Effective mass along ∇x from the ground state's density, in a rectangular lattice with plane group pm

In the infinite continuum, H = −∇² + (∇²√ρ)/√ρ has ground state √ρ, where

ρ = 1 − 0.5 C₁ + 0.25 C₂ + 0.25 C₃
C₁ = cos y
C₂ = cos x
C₃ = cos x sin y

The coordinates are the phases of the reciprocal basis vectors, in which ∇² = ∂x² + 0.75∂y². For small k along ∇x the lowest band is φ|k|². Bound φ = m/m*, which is also a mean-field condensate's superfluid fraction at this density.

Bounds are rounded outwards (lower ones down, upper ones up). Percentages come from the printed numbers.

For periodic u, the state √ρ exp(iκ(x + u)) has energy κ²J, where J = ⟨ρ|∇(x + u)|²⟩ is a mean over the cell. The best u is exact to order κ², so φ = min J. Subdividing the cell proves 0.19 ≤ ρ ≤ 1.81, so φ ≥ 0.19. By Cauchy–Schwarz, any conserved current also gives a lower bound. A uniform one gives φ ≥ 1/⟨1/ρ⟩ ≥ 0.77, and straight streamlines (Leggett) the mean of each line's harmonic mean, φ ≥ 0.94. At fixed x, ρ averages to 1 + 0.25 cos x, so the best u(x) gives the harmonic mean of that, φ ≤ 0.969.

Any u has a residual r = ∇·ρ∇(x + u), and correcting it would lower J by exactly ⟨r (−∇·ρ∇)⁻¹ r⟩. Replacing ρ there by its extremes puts the minimum between J − R/0.19 and J − R/1.81, where R = ⟨r (−∇²)⁻¹ r⟩. These seven waves are needed, with −∇²f = tf:

wave | t | mean square
f₁ = sin x | 1 | 1/2
f₂ = sin x sin y | 1.75 | 1/4
f₃ = sin x cos y | 1.75 | 1/4
f₄ = sin 2x | 4 | 1/2
f₅ = sin x sin 2y | 4 | 1/4
f₆ = sin 2x sin y | 4.75 | 1/4
f₇ = sin 2x cos 2y | 7 | 1/4

∇x·∇C₁ = 0, ∇x·∇C₂ = −f₁ and ∇x·∇C₃ = −f₂. So u = 0 has r = −0.25 f₁ − 0.25 f₂ and R = 0.25²×(1/2)/1 + 0.25²×(1/4)/1.75 ≈ 0.04018, giving 0.788 ≤ φ ≤ 0.978, which gains nothing from below. Next vary u in f₁ and f₂.

−∇·(C₁∇f₁) = f₃
−∇·(C₂∇f₁) = f₄
−∇·(C₃∇f₁) = f₆
−∇·(C₁∇f₂) = (5/4) f₅
−∇·(C₂∇f₂) = (11/8) f₆
−∇·(C₃∇f₂) = (1/2) f₄ − (7/8) f₇

With coefficients c₁ and c₂, J = 1 + 0.25 c₁ + 0.125 c₂ + 0.5 c₁² + 0.4375 c₂². Near its minimum, u = −0.25 f₁ − 0.14 f₂ has J ≈ 0.9598 and
r = −0.005 f₂ − 0.125 f₃ + 0.08 f₄ − 0.0875 f₅ + 0.110625 f₆ − 0.030625 f₇.
Then R ≈ 0.00419 (its largest parts being 53% from f₃, 19% from f₄ and 15% from f₆), so 0.937 ≤ φ ≤ 0.958. The best u has the symmetry of ∇x·∇ρ, and all such waves up to a cutoff give:

symmetrized waves in u | J ≤ | φ ≥ | φ ≤ | width/(1 − φ) | time
3 with t ≤ 1.75 | 0.958 | 0.945 | 0.957 | 26% | 1 ms
8 with t ≤ 4.75 | 0.9547 | 0.9528 | 0.9545 | 3.7% | 5 ms
19 with t ≤ 12 | 0.95414 | 0.95399 | 0.95413 | 0.30% | 1 ms
43 with t ≤ 27.75 | 0.9540941 | 0.9540869 | 0.9540934 | 0.014% | 1 ms
95 with t ≤ 55.75 | 0.95409179 | 0.95409172 | 0.95409178 | 0.00013% | 6 ms

So 1.04811719 ≤ m*/m ≤ 1.04811727. Second order in ρ − 1 gives 1 − 0.04018, which is provably too high, by about 12% of 1 − φ. Along ∇y, φ lies in [0.8532, 0.8533], so that direction is heavier.

Changing the modulation gives:

ρ | second order | certified φ
1 − 0.25 C₁ + 0.125 C₂ + 0.125 C₃ | 0.9900 | [0.9896, 0.9897]
1 + 0.25 C₂ + 0.25 C₃ | 0.9598 | [0.9581, 0.9582]
1 − 0.5 C₁ + 0.25 C₃ | 0.9911 | [0.9904, 0.9905]
1 − 0.5 C₁ + 0.25 C₂ | 0.9688 | [0.9652, 0.9653]